A Delsarte–Yudin test of the axes through a regular simplex with 6 vertices as a ground state of exp(−2r²) on ℝP⁴

N = 6 undirected axes in ℝ⁵ act as classical particles. Two at an angle θ have the distance r = sin θ. The energy E sums exp(−2r²) over all 15 pairs, and E₀ is its minimum. The candidate is the axes through the vectors in ℝ⁶ with 1 entry 5 and 5 entries −1, normalized, in the hyperplane of zero sum.

Bounds are rounded outwards (lower ones down, upper ones up).

Each has squared length 30. Moving j of the positive entries, in C(1, j) C(5, j) ways, lowers the dot product by 36j, so the inner product of the unit vectors is 1 − (6/5)j. For axes these inner products are squared.

With t = cos²θ, a pair has f(t) = exp(2t − 2). The zonal polynomials of ℝP⁴ are P₁ = (5t − 1)/4, P₂ = (21t² − 14t + 1)/8, P₃ = (429t³ − 495t² + 135t − 5)/64, … Decimals are calculated from unrounded values, and then rounded.
t | partners n | f | P₁ | P₂ | P₃
1/25 | 5 | 0.14660696 | −1/5 | 37/625 | −89/15625
So E/N = ½ Σ n f = 0.3665174. The candidate's structure factors S_k = 1 + Σ n P_k are S₁ = 0, S₂ = 162/125, S₃ = 3036/3125, so it's a 1-design. Any configuration's S_k are sums of squares, and for h = Σ c_k P_k,
2E/N = 6c₀ − h(1) + Σ n (f − h) + Σ_(k≥1) c_k S_k.
A bound needs h ≤ f and c₁, c₂, … ≥ 0.

Equality needs h to touch f at the candidate's value of t, tangentially. That takes degree 1, which the design's strength covers. At t = 1/25, f = 0.14660696 and f′ = 0.29321392, so the tangent is h = 0.19352119 + 0.23457114 P₁. The slack f − h = (t − 1/25)² f⁽²⁾(ξ)/2 is nonnegative, like every derivative of f.

Hence E₀/N ≥ (6c₀ − h(1))/2 ≈ (6 × 0.19352119 − 0.42809233)/2. Both slack sums vanish exactly on the candidate, so it is a ground state, and 0.366517 ≤ E₀/N ≤ 0.366518. Newton's products have no negative coefficient on P₁, P₂, …, so the proof works for every f with nonnegative derivatives: the candidate is universally optimal in Cohn and Kumar's sense.